Classical Heisenberg spins on the stuffed honeycomb lattice, with J₁, J₁′, J₂′ and J₃′

The infinite stuffed honeycomb lattice consists of the integer points (x, y), of type A where x − y is divisible by 3 and B elsewhere, with metric R² = x² + xy + y². Each site has a classical unit vector S in three dimensions, and H = Σ J Sᵢ·Sⱼ, counting each pair once, with couplings labelled by symmetry class.

class | R² | example | pairs per site
1 | 1 | (0,0) to (1,0), A–B | 2
1′ | 1 | (1,0) to (0,1), B–B | 1
2′ | 3 | (0,0) to (1,1), A–A | 1
3′ | 4 | (−1,0) to (1,0), B–B | 1

Bound the ground-state energy per site, E₀, for (J₁, J₁′, J₂′, J₃′) = (−20, −8, 5, 11), (4, 4, −1, 3), (−12, −13, 4, 1) and (4, 1, 3, −1).

Decimal bounds are rounded outwards (lower ones down, upper ones up). Gaps come from the printed bounds.

The Luttinger–Tisza method relaxes |S| = 1 on every site to ⟨|S|²⟩ = 1 on average. The energy is then a quadratic form in Fourier modes, so E₀ ≥ min λ(k), where λ is the lowest eigenvalue of Λ = ½ Σ J e^(ik·r), summed over the separations r from one sublattice to another. Here k·r = ux + vy, and the sublattices are those of (0,0), (0,1) and (1,0). The nonzero upper entries are
Λ₁₁ = J₂′(cos(2u−v) + cos(u+v) + cos(u−2v))
Λ₁₂ = (1/2)J₁(e^(i(u−v)) + e^(iv) + e^(−iu))
Λ₁₃ = (1/2)J₁(e^(iu) + e^(−iv) + e^(i(−u+v)))
Λ₂₃ = (1/2)J₁′(e^(i(u−v)) + e^(iv) + e^(−iu)) + (1/2)J₃′(e^(2iu) + e^(−2iv) + e^(i(−2u+2v)))

Symmetric points of the zone, with some exact eigenvalues, are:
k₁ = (0°, 0°): (−3J₁′ − 3J₃′)/2, and two more
k₂ = (120°, 0°): −3J₂′/2, 0 (×2)
k₃ = (120°, 60°): (J₁′ − 3J₃′)/2, and two more

For (−20, −8, 5, 11), in terms of each class's mean C = ⟨Sᵢ·Sⱼ⟩, the energy per site is E = −40C₁ − 8C₁′ + 5C₂′ + 11C₃′ ≥ −64. A squared sum of the spins a, b, c, … of a cluster is never negative, and averaging it over the cluster's symmetry images constrains these means. Brackets give the classes of its pairs. Elaborate squares can do better than simple ones, but are listed only where they match the best bound from λ.
On the straight row a (−1,0), b (0,0), c (1,0) [ab, bc in class 1; ac in 3′], ⟨|2b − a − c|²⟩ = 6 − 8C₁ + 2C₃′, so L₁ = 3 − 4C₁ + C₃′ ≥ 0.
On the centred triangle a (2,−1), b (0,0), c (1,0), d (1,1) [ac, bc, cd in 1; ab, ad, bd in 2′], L₂ = ⟨|a + b − 2c + d|²⟩ = 7 − 12C₁ + 6C₂′ ≥ 0.
On the sites of L₁, L₃ = ⟨|a − b + c|²⟩ = 3 − 4C₁ + 2C₃′ ≥ 0. So E + 109/3 = 4L₁ + (5/6)L₂ + (7/2)L₃ + 8(1 − C₁′) ≥ 0.
In floating point, λ = −33, −15/2, −41/2 at the symmetric points. The least found is −33.4577, at k = (39.9°, 20°). A grid of N steps along each reciprocal period misses at most B(2π/N)²/8, where B sums bounds on Λ's second derivatives in those phases. With B = 48, the grids N = 8, 64, 8192 (refined only where needed, in interval arithmetic) have the least λ = −33.3757, −33.4557, −33.45766, and so prove E₀ ≥ −37.1, −33.514, −33.4577, in 0.3 s. The eigenvector there would need |S|² = (1.28, 0.86, 0.86) on the sublattices.
Lyons and Kaplan fix ⟨|S|²⟩ on each type of site, so a shift of Λ’s diagonal that sums to zero costs unit spins nothing. Adding 453/50 on A and −453/100 on B lifts the least λ to −32.8333, at k = (23.1°, −23.1°). With B = 48, the grid N = 8192 has the least λ = −32.8333, and so proves E₀ ≥ −32.8334, in 0.2 s.
Coplanar spins at azimuth k·r + φ on the site at r (one φ for each sublattice), with k = (23.1°, −23.1°), φ = (0°, −3.8°, 3.8°), all at polar angle 90° (as whenever none is given), have C = (0.8406835, 0.8392889, 0.5689832, 0.4239480) and E ≤ −32.8333. So −32.8334 ≤ E₀ ≤ −32.8333. Relative to the size of the upper bound, the gaps were 95% (bonds), 11% (squares), 1.9% (Luttinger–Tisza) and 0.00030% (Lyons–Kaplan, all from the grid and rounding).

For (4, 4, −1, 3), E = 8C₁ + 4C₁′ − C₂′ + 3C₃′ ≥ −16.
On (0,0), (1,0), (0,1) [ab, ac in 1; bc in 1′], L₄ = ⟨|a + b + c|²⟩ = 3 + 4C₁ + 2C₁′ ≥ 0. So E + 10 = 2L₄ + (1 − C₂′) + 3(1 + C₃′) ≥ 0.
Here λ = −21/2, 0, −5/2 at the symmetric points. The least found is −21/2, at k₁. That is weaker than the bound so far. The eigenvector at (0°, 0°) would need |S|² = (0, 3/2, 3/2) on the sublattices.
Adding −19/7 on A and 19/14 on B lifts the least λ to −64/7, at k₁. With B = 40/3, the grid N = 8192 has the least λ = −64/7, and so proves E₀ ≥ −9.1429.
Coplanar spins with k = (0°, 0°), φ = (0°, −106.6°, 106.6°) have C = (−0.28569, −0.83676, 1, −0.83676) and E ≤ −9.1428. So −9.1429 ≤ E₀ ≤ −9.1428. The gaps were 75% (bonds), 9.4% (squares) and 0.0011% (Lyons–Kaplan, all from the grid and rounding).

For (−12, −13, 4, 1), E = −24C₁ − 13C₁′ + 4C₂′ + C₃′ ≥ −42.
On (0,0), (1,0), (1,1) [ab, bc in 1; ac in 2′], ⟨|a − 2b + c|²⟩ = 6 − 8C₁ + 2C₂′, so L₅ = 3 − 4C₁ + C₂′ ≥ 0. So E + 32 = L₁ + 4L₅ + 4(1 − C₁) + 13(1 − C₁′) ≥ 0.
Here λ = −32.5466, −6, −8.3923 at the symmetric points. The least found is −32.5466, at k₁. That is weaker than the bound so far. The eigenvector at (0°, 0°) would need |S|² = (0.74, 1.13, 1.13) on the sublattices.
Adding −8 on A and 4 on B lifts the least λ to −32, at k₁.
Collinear spins with k = (0°, 0°), φ = (0°, 0°, 0°) have C = (1, 1, 1, 1) and E = −32. So E₀ = −32. The gaps were 31% (bonds) and 0 (squares).

For (4, 1, 3, −1), E = 8C₁ + C₁′ + 3C₂′ − C₃′ ≥ −13.
On the rhombus a (0,0), b (1,0), c (0,1), d (1,1) [ab, ac, bd, cd in 1; bc in 1′; ad in 2′], ⟨|a + b + c + d|²⟩ = 4 + 8C₁ + 2C₁′ + 2C₂′, so L₆ = 2 + 4C₁ + C₁′ + C₂′ ≥ 0.
On the sites of L₂, L₇ = ⟨|a + b + 2c + d|²⟩ = 7 + 12C₁ + 6C₂′ ≥ 0. So E + 16/3 = L₆ + (1/3)L₇ + (1 − C₃′) ≥ 0.
Here λ = −5.1047, −9/2, −5.3723 at the symmetric points. The least found is −5.3723, at k₃. That is weaker than the bound so far. The eigenvector at (120°, 60°) would need |S|² = (1.76, 0.62, 0.62) on the sublattices.
Adding 8/13 on A and −4/13 on B lifts the least λ to −5.1755, at k₁. With B = 52/3, the grid N = 8192 has the least λ = −5.1755, and so proves E₀ ≥ −5.1756.
Collinear spins with k = (0°, 0°), φ = (0°, 180°, 180°) have C = (−1, 1, 1, 1) and E = −5. Coplanar spins with k = (60°, −60°), φ = (0°, −120°, 120°) and polar angles (45.1°, 150.4°, 150.4°) have C = (−0.73038, 0.67470, 0.33101, 1) and E ≤ −5.1753. So −5.1756 ≤ E₀ ≤ −5.1753. The gaps were 151% (bonds), 3.1% (squares) and 0.0058% (Lyons–Kaplan, at the level of rounding).